Consistent marginals for the spin-½ XXZ chain with a field along x

Each site n ∈ ℤ has a spin Sₙ of length ½ (ħ = 1), and

H = Σₙ [SˣₙSˣₙ₊₁ + SʸₙSʸₙ₊₁ + 2 SᶻₙSᶻₙ₊₁ − 0.5 Sˣₙ].

Bound the ground-state energy per site, e, by requiring a cluster's density matrix to look translation invariant.

Gaps and percentages come from the printed, rounded numbers.

On S₁S₂S₃, sharing each term equally among its copies gives

K = (1/2) (Sˣ₁Sˣ₂ + Sʸ₁Sʸ₂ + Sˣ₂Sˣ₃ + Sʸ₂Sʸ₃) + Sᶻ₁Sᶻ₂ + Sᶻ₂Sᶻ₃ − (1/6) (Sˣ₁ + Sˣ₂ + Sˣ₃),

whose translates add up to H. The lowest of the 8 levels of K is −0.7629. The lowest is a root of 576λ³ − 48λ² − 284λ + 67. So e ≥ −0.7629 (bounds are verified and rounded outwards). Averaged over translations, the true state has the same reduced density matrix (marginal) on S₁S₂ and S₂S₃, and minimizing ⟨K⟩ under that condition raises the bound to −0.7027. To see what matters, each row below requires one more operator to have the same mean on all its copies in the cluster. Each was picked for its gain and simplicity, from up to 13 tried at that step.

operator | copies' means in the previous optimal density matrix | e ≥ | part of the full gain so far
Sˣₙ | 0.30, −0.11, 0.30 | −0.7027 | 100%

The multipliers of these conditions add terms that cancel between translates. Rounded, they give the certificate

K′ = 0.5 (Sˣ₁Sˣ₂ + Sʸ₁Sʸ₂) + 0.5 (Sˣ₂Sˣ₃ + Sʸ₂Sʸ₃) + Sᶻ₁Sᶻ₂ + Sᶻ₂Sᶻ₃ − 0.07 Sˣ₁ − 0.36 Sˣ₂ − 0.07 Sˣ₃.

The lowest of the 8 levels of K′ is −0.70433. So e ≥ −0.7044. The last row's −0.7027 uses the multipliers before rounding, in a separate certificate.

On S₁…S₄, equal shares give −0.7294, and equal marginals on S₁S₂S₃ and S₂S₃S₄ give −0.6841.

operator | copies' means in the previous optimal density matrix | e ≥ | part of the full gain so far
SˣₙSˣₙ₊₁ + SʸₙSʸₙ₊₁ | −0.43, −0.13, −0.43 | −0.6846 | 99%

Rounded, the multipliers of these conditions give

K″ = 0.2 (Sˣ₁Sˣ₂ + Sʸ₁Sʸ₂) + 0.6 (Sˣ₂Sˣ₃ + Sʸ₂Sʸ₃) + 0.2 (Sˣ₃Sˣ₄ + Sʸ₃Sʸ₄) + 0.7 Sᶻ₁Sᶻ₂ + 0.6 Sᶻ₂Sᶻ₃ + 0.7 Sᶻ₃Sᶻ₄ − 0.1 Sˣ₁ − 0.15 Sˣ₂ − 0.15 Sˣ₃ − 0.1 Sˣ₄.

The lowest of the 16 levels of K″ is −0.6860. So e ≥ −0.6860. The last row's −0.6846 uses the multipliers before rounding, and the full −0.6841 uses all the conditions, in separate certificates.

Matrix-product states of bond dimension χ give e ≤ −0.625 (χ = 2) and −0.630 (χ = 4 to 32). The best product state found has −0.521, so the correlation energy is about 0.109. The table's three lower bounds impose no condition, equal means for the terms of H, and equal marginals. The gap from the third to −0.630 is given relative to the correlation energy.

cluster | states | no condition | terms of H | marginals | gap | time
S₁S₂ | 4 | −1 | −1 | −1 | 339% | 0.02 s
S₁S₂S₃ | 8 | −0.7629 | −0.7027 | −0.7027 | 67% | 0.02 s
S₁…S₄ | 16 | −0.7294 | −0.6841 | −0.6841 | 50% | 0.02 s
S₁…S₅ | 32 | −0.707 | −0.661 | −0.659 | 27% | 0.03 s
S₁…S₆ | 64 | −0.681 | −0.650 | −0.649 | 17% | 0.2 s
S₁…S₇ | 128 | −0.682 | −0.647 | −0.647 | 16% | 4 s

Hence −0.647 ≤ e ≤ −0.630. The lower bound comes from the marginals on S₁…S₇, by a separate certificate that is not printed. On S₁…S₇, operators outside H add nothing to the digits of −0.647.

uncertified mean | optimum on 3 spins | on 7 | trial state
SˣₙSˣₙ₊₁ + SʸₙSʸₙ₊₁ | −0.270 | −0.229 | −0.209
SᶻₙSᶻₙ₊₁ | −0.197 | −0.192 | −0.197
Sˣₙ | 0.079 | 0.067 | 0.054

The optimum has entropy 0.82 bits on S₁S₂S₃ but 1.14 on S₁S₂, a drop that no translation-invariant state can have. On S₁…S₇ the drop is 0.99 bits.

With coefficient g on O = Sˣₙ, equal marginals within S₁…S₆ and freshly optimized trial states with χ ≤ 16 give:

g | e ≥ | e ≤ | product state | gap | ⟨O⟩ at the optimum | in the trial state
−0.25 | −0.644 | −0.620 | −0.505 | 21% | 0.004 | 0.027
−0.5 | −0.649 | −0.630 | −0.521 | 17% | 0.043 | 0.054
−0.75 | −0.664 | −0.647 | −0.547 | 17% | 0.072 | 0.083
−1 | −0.687 | −0.672 | −0.583 | 17% | 0.116 | 0.112
−1.5 | −0.763 | −0.744 | −0.688 | 34% | 0.165 | 0.179